Barta bounds for the 1sσ level of BLi⁷⁺ at R = 0.5

An electron in ℝ³ has H = −½Δ − 5/r_A − 3/r_B in atomic units, with A and B fixed 0.5 apart. With ξ = (r_A+r_B)/0.5 and η = (r_B−r_A)/0.5, 1sσ is f(ξ)g(η), where f has no node and g has no node. We enclose its energy E without any integral.

Bounds are rounded outwards (lower ones down, upper ones up). Gaps come from the printed bounds.

The atomic ψ = exp(−5r_A) has Hψ/ψ = −25/2 − 3/r_B, which has no floor. With both cusps, exp(−5r_A − 3r_B) has Hψ/ψ = −17 − 15cos θ, where AB subtends θ at the electron, so −32 ≤ E ≤ −2.

For E = −8p², 2r_Ar_B(H−E) acts on fg as the sum of
X = −(ξ²−1)∂² − 2ξ∂ + p²(ξ²−1) − 4ξ and Y = −(1−η²)∂² + 2η∂ + p²(1−η²) − η.
X's lowest eigenvalue α and Y's lowest β grow with p and cancel at 1sσ, so α + β ≥ 0 at some p proves E ≥ −8p². By Barta's inequality they lie within the ranges of Xf/f and Yg/g for positive trial functions.

From below, take p = 1.541, t = (ξ−1)/(ξ+1) in [0,1), and f = (ξ+1)^(0.298) e^(−1.541ξ)h(t). Then Xf/f has the term (3.082×1.298 − 4)ξ ≥ 0.000436, and the rest is −1.2164 − 0.0888t − [t(1−t)²h″ + (1 − 7.568t + 0.404t²)h′]/h. Put h = exp(∫v dt) with v = 0.012. That makes the rest
−1.2284 + 0.0019t − 0.0046t² − 0.0001t³,
whose turning and end values are −1.2284 at t = 0, −1.2282 at 0.20 and −1.2313 at 1. Adding the ξ term's 0.000436, α ≥ −1.231.
Put g = exp(∫v dη) with v = 0.689 + 0.64η − 0.213η². Then Yg/g = 2.3747 − η − 2.3747η² − (1−η²)(1.1147 + 0.4559η + 0.1161η² − 0.2726η³ + 0.0454η⁴) + 2η(0.689 + 0.64η − 0.213η²)
= 1.2600 − 0.0779η − 0.0960η² + 0.3026η³ + 0.0707η⁴ − 0.2726η⁵ + 0.0454η⁶,
whose turning and end values are 1.3280 at η = −1, 1.2314 at −0.72, 1.2695 at −0.22, 1.2312 at 0.47, 1.2432 at 0.85 and 1.2320 at 1. So β ≥ 1.231, α + β ≥ 0, and E ≥ −8(1.541)² ≥ −18.998. Here and below, coefficients are shown rounded, but each step and value uses the exact ones.

From above, take p = 1.533, and f = (ξ+1)^(0.3) e^(−1.533ξ)h(t). Then Xf/f has the term (3.066×1.3 − 4)ξ ≤ −0.0142, and the rest is −1.2198 − 0.09t − [t(1−t)²h″ + (1 − 7.532t + 0.4t²)h′]/h. Put h = exp(∫v dt) with v = 0.01. That makes the rest
−1.2298 − 0.0148t − 0.0038t² − 0.0001t³,
which runs from −1.2298 at t = 0 to −1.2485 at 1. Adding the ξ term's −0.0142, α ≤ −1.244.
Put g = exp(∫v dη) with v = 0.71 + 0.61η − 0.21η². Then Yg/g = 2.3501 − η − 2.3501η² − (1−η²)(1.1141 + 0.4462η + 0.0739η² − 0.2562η³ + 0.0441η⁴) + 2η(0.71 + 0.61η − 0.21η²)
= 1.2360 − 0.0262η − 0.0899η² + 0.2824η³ + 0.0298η⁴ − 0.2562η⁵ + 0.0441η⁶,
whose turning and end values are 1.2200 at η = −1, 1.1625 at −0.79, 1.2374 at −0.10, 1.2271 at 0.34, 1.2419 at 0.79 and 1.2200 at 1. So β ≤ 1.242, α + β ≤ −0.002, and E ≤ −8(1.533)² ≤ −18.80.

At p = 1.541, α's floor −1.231 becomes −1.31 without the coefficient 0.012. At p = 1.541, β's floor 1.231 becomes −0.15 without the coefficient 0.689, −0.05 without the coefficient 0.64 and 0.90 without the coefficient −0.213. Without (ξ+1)^(0.298), Xf/f would fall like −0.918ξ and give no bound.

Tuning p and the polynomials in the two exponents, of the listed degrees in t and η, gives these bounds on E. It starts from a fit to the finite-difference results below. The slack is how far the floors lie under α and β at the true p.
degrees | lower | upper | gap/(−E) | slack under α, β | time
0, 0 | −47.3 | −13.8 | 177% | 0.08, 2 | 4 ms
0, 1 | −32.1 | −17.7 | 76% | 0.08, 1 | 30 ms
1, 2 | −19.9 | −18.4 | 7.9% | 0.0005, 0.2 | 90 ms
1, 3 | −18.99 | −18.86 | 0.69% | 0.0005, 0.01 | 70 ms
2, 4 | −18.97 | −18.86 | 0.58% | 8×10⁻⁶, 0.009 | 0.1 s
3, 6 | −18.9191 | −18.9159 | 0.017% | <10⁻⁶, 0.0003 | 0.1 s
4, 8 | −18.91742 | −18.91718 | 0.0013% | <10⁻⁶, 2×10⁻⁵ | 0.1 s

Finite differences, uncertified, give E ≈ −18.9173 and α = −β ≈ −1.237. At degree 3, the best Yg/g touches its floor at −0.73 (weight 0.13), 0.47 (weight 0.60) and 1.00 (weight 0.27), the weights being the Lagrange multipliers of the search for the highest floor. As a distribution these have ⟨η⟩ = 0.46 and ⟨η²⟩ = 0.47, against the true 0.44 and 0.46.